Six particles of charge −1 and three of charge 1 in a parabolic dot, at coupling 0.02

In the 3D continuum and in oscillator units, H = Σ (pᵢ² + rᵢ²)/2 + 0.02Σ qᵢqⱼ/rᵢⱼ, with each pair counted once, q = −1 for six particles and q = 1 for three, and no exchange symmetry imposed. Bound the lowest energy E.

Final and intermediate bounds are rounded outwards (lower ones down, upper ones up). Gaps come from the printed numbers.

1. Hall and Post's identity. Σ pᵢ² = ((Σ pᵢ)² + Σ (pᵢ − pⱼ)²)/9, and the same holds for positions. A pair has r = rᵢⱼ, −i∇ = (pᵢ − pⱼ)/2 and g = (9/2)qᵢqⱼ times the coupling. H is the centre of mass, at 3/2, plus 2/9 of a sum over pairs of h = −∇² + r²/4 + g/r, with g = 0.09 for 15 −− pairs, 0.09 for three ++ pairs and −0.09 for 18 +− pairs. Replacing each h by its lowest level bounds E from below. That is an s level, so only s levels count here. At g = 0 the first two are 3/2 and 7/2. In the first, ⟨1/r⟩ = √(2/π), which is between 0.79788 and 0.79789, ⟨r⟩ is twice that, and 1/r has the variance 1 − 2/π < 0.3634.

2. Shared kinetic energy and Bazley. An attraction can take a share t of the kinetic energy, which makes a hydrogen atom at −g²/(4t) and leaves an oscillator scaled by √(1 − t). By Cauchy–Schwarz, a repulsion lifts the lowest level by at least g/⟨r⟩, up to the next s level (Bazley).
g = 0.09: h ≥ 1.5 + min(0.09/(2·0.79789), 2) ≥ 1.556398
g = −0.09: h ≥ 1.5·√0.95 − 0.09²/(4·0.05) ≥ 1.421519
So E ≥ 3/2 + 4·1.556398 + 4·1.421519 ≥ 13.41166.

3. Temple's inequality. In the ground state at g = 0, h has the mean 3/2 + g√(2/π) and the variance g²(1 − 2/π). If the mean is below the second s level, the lowest is at least mean − variance/(second − mean). A repulsion only raises levels, and for an attraction, Weyl's inequality bounds the second s level by the oscillator's second plus the atom's first.
g = 0.09: the second s level is at least 3.5, and the mean is between 1.571809 and 1.571810, so h ≥ 1.571809 − 0.3634·0.09²/(3.5 − 1.571810) ≥ 1.570282.
g = −0.09: the second s level is at least 3.5·√0.966 − 0.09²/(4·0.034) ≥ 3.380, and the mean is between 1.428190 and 1.428191, so h ≥ 1.428190 − 0.3634·0.09²/(3.380 − 1.428191) ≥ 1.426681.
So E ≥ 3/2 + 4·1.570282 + 4·1.426681 ≥ 13.48785.

4. A squeezed Gaussian. Any state's mean energy bounds E from above. Take the ground state without charges, and multiply the variance of each relative (Jacobi) mode by some u, which makes its energy 0.75(u + 1/u). A pair whose variance is multiplied by s has ⟨1/r⟩ = √(2/π)/√s. A like pair has its group's factor. The variance of a +− pair comes from each particle's offset from its group's centre, with the share (n − 1)/(2n) for a group of n, and the rest from the centres' separation. Take u = 1.008 for the five modes within the negative charges, 0.99 for the two modes within the positive charges and 0.98 for the motion of one sign against the other. A +− pair's variance is then multiplied by (5/12)·1.008 + (1/3)·0.99 + (1/4)·0.98 = 0.995.
The relative oscillators give 0.75·(5·(1.008 + 1/1.008) + 2·(0.99 + 1/0.99) + 0.98 + 1/0.98) ≤ 12.000696, and the charges 0.02·√(2/π)·(15/√1.008 + 3/√0.99 − 18/√0.995) ≤ −0.001431. So E ≤ 3/2 + 12.000696 − 0.001431 ≤ 13.49927.

Result: 13.48785 ≤ E ≤ 13.49927. Relative to the attraction in the free ground state, 18·0.02·√(2/π) ≈ 0.287, the gaps are 30.5% (shared kinetic energy and Bazley) and 4.0% (Temple). So the charges lower the energy from 27/2.

Second case. H = Σ (pᵢ² + rᵢ²)/2 + 0.06Σ qᵢqⱼ/rᵢⱼ, with each pair counted once, q = −1 for six particles and q = 1 for three, and no exchange symmetry imposed.

1. Hall and Post's identity. H is the centre of mass, at 3/2, plus 2/9 of a sum over pairs of h = −∇² + r²/4 + g/r, with g = 0.27 for 15 −− pairs, 0.27 for three ++ pairs and −0.27 for 18 +− pairs.

2. Shared kinetic energy and Bazley.
g = 0.27: h ≥ 1.5 + min(0.27/(2·0.79789), 2) ≥ 1.66919
g = −0.27: h ≥ 1.5·√0.85 − 0.27²/(4·0.15) ≥ 1.26143
So E ≥ 3/2 + 4·1.66919 + 4·1.26143 ≥ 13.2224.

3. Temple's inequality.
g = 0.27: the second s level is at least 3.5, and the mean is between 1.71542 and 1.71543, so h ≥ 1.71542 − 0.3634·0.27²/(3.5 − 1.71543) ≥ 1.70057.
g = −0.27: the second s level is at least 3.5·√0.9 − 0.27²/(4·0.1) ≥ 3.138, and the mean is between 1.28457 and 1.28458, so h ≥ 1.28457 − 0.3634·0.27²/(3.138 − 1.28458) ≥ 1.27027.
So E ≥ 3/2 + 4·1.70057 + 4·1.27027 ≥ 13.3833.

4. A squeezed Gaussian. Take u = 1.02 for the five modes within the negative charges, 0.98 for the two modes within the positive charges and 0.93 for the motion of one sign against the other. A +− pair's variance is then multiplied by (5/12)·1.02 + (1/3)·0.98 + (1/4)·0.93 = 1181/1200.
The relative oscillators give 0.75·(5·(1.02 + 1/1.02) + 2·(0.98 + 1/0.98) + 0.93 + 1/0.93) ≤ 12.00604, and the charges 0.06·√(2/π)·(15/√1.02 + 3/√0.98 − 18/√(1181/1200)) ≤ −0.01252. So E ≤ 3/2 + 12.00604 − 0.01252 ≤ 13.4936.

Result: 13.3833 ≤ E ≤ 13.4936. Relative to the attraction in the free ground state, 18·0.06·√(2/π) ≈ 0.862, the gaps are 31.5% (shared kinetic energy and Bazley) and 12.8% (Temple). So the charges lower the energy from 27/2.

Third case. H = Σ (pᵢ² + rᵢ²)/2 + 0.1Σ qᵢqⱼ/rᵢⱼ, with each pair counted once, q = −1 for six particles and q = 1 for three, and no exchange symmetry imposed.

1. Hall and Post's identity. H is the centre of mass, at 3/2, plus 2/9 of a sum over pairs of h = −∇² + r²/4 + g/r, with g = 0.45 for 15 −− pairs, 0.45 for three ++ pairs and −0.45 for 18 +− pairs.

2. Shared kinetic energy and Bazley.
g = 0.45: h ≥ 1.5 + min(0.45/(2·0.79789), 2) ≥ 1.78199
g = −0.45: h ≥ 1.5·√0.76 − 0.45²/(4·0.24) ≥ 1.09673
So E ≥ 3/2 + 4·1.78199 + 4·1.09673 ≥ 13.0148.

3. Temple's inequality.
g = 0.45: the second s level is at least 3.5, and the mean is between 1.85904 and 1.85905, so h ≥ 1.85904 − 0.3634·0.45²/(3.5 − 1.85905) ≥ 1.81419.
g = −0.45: the second s level is at least 3.5·√0.84 − 0.45²/(4·0.16) ≥ 2.891, and the mean is between 1.14095 and 1.14096, so h ≥ 1.14095 − 0.3634·0.45²/(2.891 − 1.14096) ≥ 1.09890.
So E ≥ 3/2 + 4·1.81419 + 4·1.09890 ≥ 13.1523.

4. A squeezed Gaussian. Take u = 1.04 for the five modes within the negative charges, 0.96 for the two modes within the positive charges and 0.9 for the motion of one sign against the other. A +− pair's variance is then multiplied by (5/12)·1.04 + (1/3)·0.96 + (1/4)·0.9 = 587/600.
The relative oscillators give 0.75·(5·(1.04 + 1/1.04) + 2·(0.96 + 1/0.96) + 0.9 + 1/0.9) ≤ 12.01661, and the charges 0.1·√(2/π)·(15/√1.04 + 3/√0.96 − 18/√(587/600)) ≤ −0.03412. So E ≤ 3/2 + 12.01661 − 0.03412 ≤ 13.4825.

Result: 13.1523 ≤ E ≤ 13.4825. Relative to the attraction in the free ground state, 18·0.1·√(2/π) ≈ 1.44, the gaps are 32.5% (shared kinetic energy and Bazley) and 22.9% (Temple). So the charges lower the energy from 27/2.